A wire network of eight cells at flux 1/5 per square

· 1 · ·
2 3 4 5
6 7 4 ·
8 · · ·

Equal digits mark the unit squares of one cell, and thin wires follow the cells' outlines. With f = 1/5 flux quanta per square, bound the lowest eigenvalue λ of (−i d/ds − a)², where a is the vector potential along a wire and junctions are Kirchhoff. In a superconductor, λ sets the Little–Parks shift of Tc.

Bounds are rounded outwards (lower ones down, upper ones up). Percentages come from the printed bounds.

From the picture's lower left corner, the junctions are at A(1, 3), B(2, 3), C(3, 3), D(0, 2), E(1, 2), F(2, 2), G(3, 2), H(0, 1), I(1, 1), J(2, 1). A ring of length P whose flux is δ from an integer costs at least (2πδ/P)². Share out each wire's kinetic energy among rings:

cells enclosed | wires | P | flux | level | share | share×level ≥
1 | AB AB′ | 4 | 1/5 | π²/100 | 1 | 0.0986
2 | AD AE DE | 4 | 1/5 | π²/100 | 1/2 | 0.0493
5 | CG CG′ | 4 | 1/5 | π²/100 | 1/2 | 0.0493
8 | HI HI′ | 4 | 1/5 | π²/100 | 1/2 | 0.0493
2, 6 | AD AE DH EI HI | 6 | 2/5 | 4π²/225 | 1/2 | 0.0877
4, 5 | BC BF CG′ FJ GJ | 8 | 3/5 | π²/100 | 1/2 | 0.0493
4, 7 | BC BF CG EF EI GJ IJ | 8 | 3/5 | π²/100 | 1/2 | 0.0493
6, 7, 8 | DE DH EF FJ HI′ IJ | 8 | 3/5 | π²/100 | 1/2 | 0.0493

No wire's shares may exceed 1 in all, and each wire collects share×level from every ring through it. The phase θ is for later.

wire | cells beside it | ℓ | θ = 2πf∫x dy | share used | cost per probability
AB | 1, 3 | 1 | 0 | 1 | 0.0986
AB′ | 1 | 3 | −2π/5 | 1 | 0.0986
AD | 2 | 2 | 0 | 1 | 0.0493 + 0.0877 = 0.1370
AE | 2, 3 | 1 | −2π/5 | 1 | 0.0493 + 0.0877 = 0.1370
BC | 4 | 1 | 0 | 1 | 0.0493 + 0.0493 = 0.0986
BF | 3, 4 | 1 | −4π/5 | 1 | 0.0493 + 0.0493 = 0.0986
CG | 4, 5 | 1 | −6π/5 | 1 | 0.0493 + 0.0493 = 0.0986
CG′ | 5 | 3 | −8π/5 | 1 | 0.0493 + 0.0493 = 0.0986
DE | 2, 6 | 1 | 0 | 1 | 0.0493 + 0.0493 = 0.0986
DH | 6 | 1 | 0 | 1 | 0.0877 + 0.0493 = 0.1370
EF | 3, 7 | 1 | 0 | 1 | 0.0493 + 0.0493 = 0.0986
EI | 6, 7 | 1 | −2π/5 | 1 | 0.0877 + 0.0493 = 0.1370
FJ | 4, 7 | 1 | −4π/5 | 1 | 0.0493 + 0.0493 = 0.0986
GJ | 4 | 2 | −6π/5 | 1 | 0.0493 + 0.0493 = 0.0986
HI | 6, 8 | 1 | 0 | 1 | 0.0493 + 0.0877 = 0.1370
HI′ | 8 | 3 | 2π/5 | 1 | 0.0493 + 0.0493 = 0.0986
IJ | 7 | 1 | 0 | 1 | 0.0493 + 0.0493 = 0.0986

The cheapest wire bounds the whole, so λ ≥ 0.0986, set by AB, AB′, BC, BF, CG, CG′, DE, EF, FJ, GJ, HI′ and IJ. From above, London's trial state has constant modulus. If its phase winds (0, 0, 0, 1, 0, 0, 0, 0) times around the cells, its loop currents 2πj obey Kirchhoff's equations, with lengths as resistances and winding − flux as the source:

4j₁ − j₃ = −1/5
4j₂ − j₃ − j₆ = −1/5
−j₁ − j₂ + 4j₃ − j₄ − j₇ = −1/5
−j₃ + 6j₄ − j₅ − j₇ = 1 − 2/5
−j₄ + 4j₅ = −1/5
−j₂ + 4j₆ − j₇ − j₈ = −1/5
−j₃ − j₄ − j₆ + 4j₇ = −1/5
−j₆ + 4j₈ = −1/5

Thus j ≈ (−0.07549, −0.10513, −0.10196, 0.06235, −0.03441, −0.11858, −0.08955, −0.07965), and Σj×(right side) ≈ 0.15836. Times 4π², over the total length 25, this gives λ ≤ 0.2501. The windings (0, 0, 1, 0, 0, 0, 0, 0) give the next-lowest value, 0.3412.

Solving on each wire gives an exact count. The levels below k² number Σ⌊kℓ/π⌋ plus the negative pivots of the Hermitian matrix with diagonal Σ cot kℓ and off-diagonals −Σexp(iθ)/sin kℓ.

Here every kℓ is below π, so only the pivots count.

k | pivots, A to J | count
0.4436 | 5.27, 5.04, 3.38, 4.58, 5.41, 3.90, 0.474, 2.63, 2.63, 0.0081 | 0
0.4437 | 5.27, 5.04, 3.38, 4.58, 5.40, 3.90, 0.473, 2.63, 2.63, −0.0018 | 1

The count gives 0.196780 ≤ λ ≤ 0.196870. The rings reach 50% of that upper bound, and London's exceeds it by 27%.

The three methods at this and other fields:

flux f | rings' bound, best shares | λ | London's bound | windings
1/16 | 0.0227 | 0.0360 to 0.0361 | 0.0363 | (0, 0, 0, 0, 0, 0, 0, 0)
1/8 | 0.0670 | 0.137 to 0.138 | 0.146 | (0, 0, 0, 0, 0, 0, 0, 0)
3/16 | 0.0979 | 0.185 to 0.186 | 0.233 | (0, 0, 0, 1, 0, 0, 0, 0)
1/5 | 0.0986 | 0.196780 to 0.196870 | 0.251 | (0, 0, 0, 1, 0, 0, 0, 0)
1/4 | 0.123 | 0.239 to 0.240 | 0.350 | (0, 0, 0, 1, 0, 0, 0, 0)
3/8 | 0.118 | 0.318 to 0.319 | 0.434 | (0, 0, 1, 1, 0, 1, 0, 0)
1/2 | 0.154 | 0.378 to 0.379 | 0.513 | (0, 0, 1, 1, 1, 1, 0, 0)